Temple's inequality for two electrons on a star with six arms

The bonds ⟨ij⟩ are 1–2, 1–3, 1–4, 1–5, 1–6, 1–7. An up and a down electron hop with amplitude −t, and have energy U on the same site and V on bonded sites. Enclose the lowest eigenvalue E₀ for
  (a) t = 1; U = 2; V = 3
  (b) t = 2; U = −2; V = 3
  (c) t = 1; U = 4; V = 2

Bounds on energies and overlaps are rounded outwards (lower ones down, upper ones up). Percentages come from the rounded numbers as printed.

(a) Let ψ depend on the particles' sites, in the order named. No off-diagonal element is positive, so by Perron–Frobenius some ground state is nonnegative and has every symmetry. Up to the site permutations (2 3 4 5 6 7) and (2 3), and exchanging the electrons, the amplitudes (with their weights) are ψ₁ on [1,1] (1), ψ₂ on [1,2] (12), ψ₃ on [2,2] (6), ψ₄ on [2,3] (30). The weight w counts the configurations that share an amplitude. H is symmetric for the squared norm Σ wψ², and ⟨H⟩ = Σ wψ(Hψ)/Σ wψ². On the amplitudes, H acts as
  (Hψ)₁ = 2ψ₁ − 12ψ₂
  (Hψ)₂ = −ψ₁ + 3ψ₂ − ψ₃ − 5ψ₄
  (Hψ)₃ = −2ψ₂ + 2ψ₃
  (Hψ)₄ = −2ψ₂

Delete row and column 2. What is left maps (1, 1, 1) to (2, 2, 0), so none of its levels is below the smallest entry-by-entry ratio of the second vector to the first (Barta). By interlacing, the second level of these equations is at least β = 0. Then ⟨(H − E₀)(H − β)⟩ ≥ 0 gives E₀ ≥ ⟨H⟩ − σ²/(β − ⟨H⟩), for a state of variance σ² with ⟨H⟩ < β (Temple), while E₀ ≤ ⟨H⟩.

ψ = (4, 2, 1, 1) has Hψ = (−16, −4, −2, −4), and
  ⟨ψ|ψ⟩ = 16 + 48 + 6 + 30 = 100
  ⟨ψ|Hψ⟩ = −64 − 96 − 12 − 120 = −292
  ⟨Hψ|Hψ⟩ = 256 + 192 + 24 + 480 = 952
So ⟨H⟩ = −292/100 = −2.92 and σ² = 952/100 − (292/100)² = 0.9936. In terms of the three sums, Temple's bound is (β⟨ψ|Hψ⟩ − ⟨Hψ|Hψ⟩)/(β⟨ψ|ψ⟩ − ⟨ψ|Hψ⟩), so E₀ ≥ [−952]/[292] = −238/73 ≥ −3.2603.

ψ = (7, 3, 1, 2) has Hψ = (−22, −9, −4, −6), and
  ⟨ψ|ψ⟩ = 49 + 108 + 6 + 120 = 283
  ⟨ψ|Hψ⟩ = −154 − 324 − 24 − 360 = −862
  ⟨Hψ|Hψ⟩ = 484 + 972 + 96 + 1080 = 2632
So ⟨H⟩ = −862/283 ≤ −3.0459 and σ² = 2632/283 − (862/283)² ≈ 0.0226. Then E₀ ≥ [−2632]/[862] = −1316/431 ≥ −3.0534. This state's squared overlap with the ground state is at least (β − ⟨H⟩)/(β − E₀) (Eckart), and so by the lower bound at least 0.997.

Hence −3.0534 ≤ E₀ ≤ −3.0459, a gap of 0.25% of the trial energy's depth below the best unsymmetrized configuration (at 0). Numerically (uncertified) E₀ ≈ −3.05037, so the upper bound has 60% of the slack.

(b) Now
  (Hψ)₁ = −2ψ₁ − 24ψ₂
  (Hψ)₂ = −2ψ₁ + 3ψ₂ − 2ψ₃ − 10ψ₄
  (Hψ)₃ = −4ψ₂ − 2ψ₃
  (Hψ)₄ = −4ψ₂

Delete row and column 2. What is left maps (1, 1, 1) to (−2, −2, 0), so β = −2.

ψ = (4, 1, 1, 1) has Hψ = (−32, −17, −6, −4), and
  ⟨ψ|ψ⟩ = 16 + 12 + 6 + 30 = 64
  ⟨ψ|Hψ⟩ = −128 − 204 − 36 − 120 = −488
  ⟨Hψ|Hψ⟩ = 1024 + 3468 + 216 + 480 = 5188
So ⟨H⟩ = −488/64 = −61/8 = −7.625 and σ² = 5188/64 − (488/64)² ≈ 22.9219. Then E₀ ≥ [−2·(−488) − 5188]/[−2·64 + 488] = −117/10 = −11.7.

ψ = (16, 5, 3, 2) has Hψ = (−152, −43, −26, −20), and
  ⟨ψ|ψ⟩ = 256 + 300 + 54 + 120 = 730
  ⟨ψ|Hψ⟩ = −2432 − 2580 − 468 − 1200 = −6680
  ⟨Hψ|Hψ⟩ = 23104 + 22188 + 4056 + 12000 = 61348
So ⟨H⟩ = −6680/730 = −668/73 ≤ −9.1506 and σ² = 61348/730 − (6680/730)² ≈ 0.3033. Then E₀ ≥ [−2·(−6680) − 61348]/[−2·730 + 6680] = −1333/145 ≥ −9.1932. This state's squared overlap with the ground state is at least 0.994.

Hence −9.1932 ≤ E₀ ≤ −9.1506, a gap of 0.60% of the trial energy's depth below the best unsymmetrized configuration (at −2). Numerically E₀ ≈ −9.1709, so the lower bound has 52% of the slack.

(c) Now
  (Hψ)₁ = 4ψ₁ − 12ψ₂
  (Hψ)₂ = −ψ₁ + 2ψ₂ − ψ₃ − 5ψ₄
  (Hψ)₃ = −2ψ₂ + 4ψ₃
  (Hψ)₄ = −2ψ₂

Delete row and column 2. What is left maps (1, 1, 1) to (4, 4, 0), so β = 0.

ψ = (3, 2, 1, 1) has Hψ = (−12, −5, 0, −4), and
  ⟨ψ|ψ⟩ = 9 + 48 + 6 + 30 = 93
  ⟨ψ|Hψ⟩ = −36 − 120 − 120 = −276
  ⟨Hψ|Hψ⟩ = 144 + 300 + 480 = 924
So ⟨H⟩ = −276/93 = −92/31 ≤ −2.9677 and σ² = 924/93 − (276/93)² ≈ 1.1280. Then E₀ ≥ [−924]/[276] = −77/23 ≥ −3.3479.

ψ = (13, 8, 2, 5) has Hψ = (−44, −24, −8, −16), and
  ⟨ψ|ψ⟩ = 169 + 768 + 24 + 750 = 1711
  ⟨ψ|Hψ⟩ = −572 − 2304 − 96 − 2400 = −5372
  ⟨Hψ|Hψ⟩ = 1936 + 6912 + 384 + 7680 = 16912
So ⟨H⟩ = −5372/1711 ≤ −3.1396 and σ² = 16912/1711 − (5372/1711)² ≈ 0.0267. Then E₀ ≥ [−16912]/[5372] = −4228/1343 ≥ −3.1482. This state's squared overlap with the ground state is at least 0.997.

Hence −3.1482 ≤ E₀ ≤ −3.1396, a gap of 0.27% of the trial energy's depth below the best unsymmetrized configuration (at 0). Numerically E₀ ≈ −3.14240, so the lower bound has 67% of the slack.